A moment bootstrap for the spinless t–V model on a two-dimensional net with four-rings, hexagons and five sites per cell at n = 1/2

Spinless fermions move on an infinite two-dimensional lattice with sites A, B, C, D and E in each cell. Each cell's bonds, with the far end's cell offset in brackets, are of three types:
  α: A–C, B–C
  β: A–E, B–E
  γ: D–E, E–D(1,0), E–D(1,1)
Coordination numbers are 2 for A, B and C, 3 for D, and 5 for E.

  H = Σ_bonds [−t T_ij + V q_i q_j],

with T_ij = c†_i c_j + h.c. and q_i = n_i − ½. Here t = 1 and V = 1.5. There are n = 1/2 fermions per site, or 5/2 per cell, and e is the ground-state energy per site. Which families of operators raise the lower bound on e most?

Bounds on e are rounded outwards (lower ones down, upper ones up), and a tiny safety margin can shift even round values. Gaps and percentages come from the rounded bounds.

For any operators O_a, the matrix ⟨O_a† O_b⟩ is positive semidefinite. The expectation values (moments) of a ground state averaged over the symmetries of H, particle–hole included, obey this. So the least energy of all symmetric moments that do, and that have the given density, is a lower bound, which a sum of squares certifies. Sites are named by position, so B10 is site B of cell (1,0). The equations of motion
  [c(A00), H] = −[c(C00) + c(E00)] + 1.5 [q(C00) + q(E00)] c(A00),
  [c(C00), H] = −[c(A00) + c(B00)] + 1.5 [q(A00) + q(B00)] c(C00),
  [c(D11), H] = −[c(E00) + c(E01) + c(E11)] + 1.5 [q(E00) + q(E01) + q(E11)] c(D11)
suggest which O to try.

Positive density matrices on single bonds, kept throughout, give e ≥ −1.9251. At that optimum the amplitudes g = ⟨c†_i c_j⟩ around site E have Σg² = 5 × 0.500² ≈ 1.250, above Pauli's limit ⟨n⟩(1 − ⟨n⟩) = 0.500 × 0.500 ≈ 0.250. Operators are taken from windows: those of radius 0 to 4, counted in bonds, around the sites D00 E00 hold 2, 8, 21, 41 and 69 sites. Taking as O every c_i and c†_i in the largest window gives −1.1913. With windows of radius 0, 1, 2, 3 and 4 this bound is −1.9251, −1.3723, −1.2000, −1.1933 and −1.1913.

Upper bounds come from trial states. Uncorrelated sites, filled at random, have energy 0. A Hartree–Fock state in a doubled cell (densities that differ by up to 0.63 on equivalent sites) gives e ≤ −0.8179. Separate strips holding 13/14 of the bonds, in matrix-product states of bond dimension 20, give e ≤ −0.7981. Large domains of trial states with densities 2/5 and 3/5 give e ≤ −0.8748. A gap is the distance from a lower bound to −0.8748, relative to the energy 0.8748 gained over the uncorrelated sites.

Each round now tries every remaining family and keeps the best. One-site operators fill the window of radius 4, and the others that of radius 3, which has 47 bonds. Here a pair i, j is a bond; a triple i, j, k is any three connected sites; l is two bonds from i. Adjoints are included. The 7-site ρ is the density matrix of the sites A00 B00 C00 D00 E00 D10 D11. A ground state also has ⟨[H, O]⟩ = 0, which is tried for number-conserving O of low degree whose equation needs no new moments. Trials above a size limit were skipped. Each entry is the rise of the rounded lower bound, in percent of the distance 0.3165 from −1.1913 to the upper bound, and 0 stands for anything under 0.05.
family | new moments at first | round 1 | round 2 | round 3 | round 4
{n_i, c†_i c_j} | 232 | 55.6 | 3.5 | 1.4 | kept
c_i c_j | 74 | 0 | 0 | 0 | 0
q_i c_j | 276 | 88.9 | kept | kept | kept
q_i q_j | 73 | 0 | 0 | 0 | 0
c_i c_j c_k | 148 | 0 | 1.7 | 0 | 0
c†_i c_l | 520 | 0 | 0 | 0 | not tried
c_i c_l | 251 | 0 | 0 | 0 | 0
7-site ρ | 121 | 85.8 | 5.0 | kept | kept
⟨[H, O]⟩ = 0 | 0 | no equations | 0.4 | 0.6 | 0.7
Once q_i c_j is in, the gain from c_i c_j c_k grows from 0% to 1.7%. Most of what 7-site ρ offered in round 1 is also supplied by q_i c_j. Most of what {n_i, c†_i c_j} offered in round 1 is also supplied by q_i c_j.

In the ladder each row adds to those above it. The last columns are some uncertified means at one optimum. Sums and limits use their unrounded values.
added | moments | largest matrix | seconds for this solve alone | lower bound | gap | T_ij on α | T_ij on β | q_i q_j on β | T_ij on γ | q_i q_j on γ | Σg² | Pauli's limit
bonds only | 6 | 2 | <0.1 | −1.9251 | 120% | 1.000 | 1.000 | −0.250 | 1.000 | −0.250 | 1.250 | 0.250
c_i | 49 | 69 | <0.1 | −1.1913 | 36% | 0.632 | 0.311 | −0.250 | 0.482 | −0.250 | 0.222 | 0.250
q_i c_j | 325 | 163 | 0.8 | −0.9098 | 4.0% | 0.598 | 0.286 | −0.150 | 0.364 | −0.160 | 0.140 | 0.250
7-site ρ | 431 | 163 | 1 | −0.8941 | 2.2% | 0.592 | 0.267 | −0.128 | 0.383 | −0.159 | 0.146 | 0.250
{n_i, c†_i c_j} | 648 | 164 | 2 | −0.8897 | 1.7% | 0.591 | 0.267 | −0.129 | 0.378 | −0.157 | 0.143 | 0.250
⟨[H, O]⟩ = 0 | 648 | 164 | 2 | −0.8874 | 1.4% | 0.593 | 0.254 | −0.126 | 0.383 | −0.156 | 0.142 | 0.250

From the bound −0.8874 after round 4, leaving out c_i costs 0.0203; q_i c_j costs 0.0203; 7-site ρ costs 0.0062; {n_i, c†_i c_j} costs 0.0047; ⟨[H, O]⟩ = 0 costs 0.0023.

The gap 0.0126 of the best bound splits among the terms of H by the difference of their uncertified means:
term | coefficient per site | mean in the bound | in the best trial state | part of the gap
T_ij on α bonds | −0.4 | 0.59250 | 0.58316 | 0.00374
q_i q_j on α bonds | 0.6 | −0.17223 | −0.17550 | −0.00196
T_ij on β bonds | −0.4 | 0.25363 | 0.26272 | −0.00364
q_i q_j on β bonds | 0.6 | −0.12640 | −0.13533 | −0.00536
T_ij on γ bonds | −0.6 | 0.38265 | 0.34850 | 0.02049
q_i q_j on γ bonds | 0.9 | −0.15574 | −0.15657 | −0.00075
These approximate parts add up to 0.01252.

Result: −0.8874 ≤ e ≤ −0.8748, a gap of 1.4%. The best single-domain mean-field energy found, −0.8179, is too high by 0.0569 to 0.0695.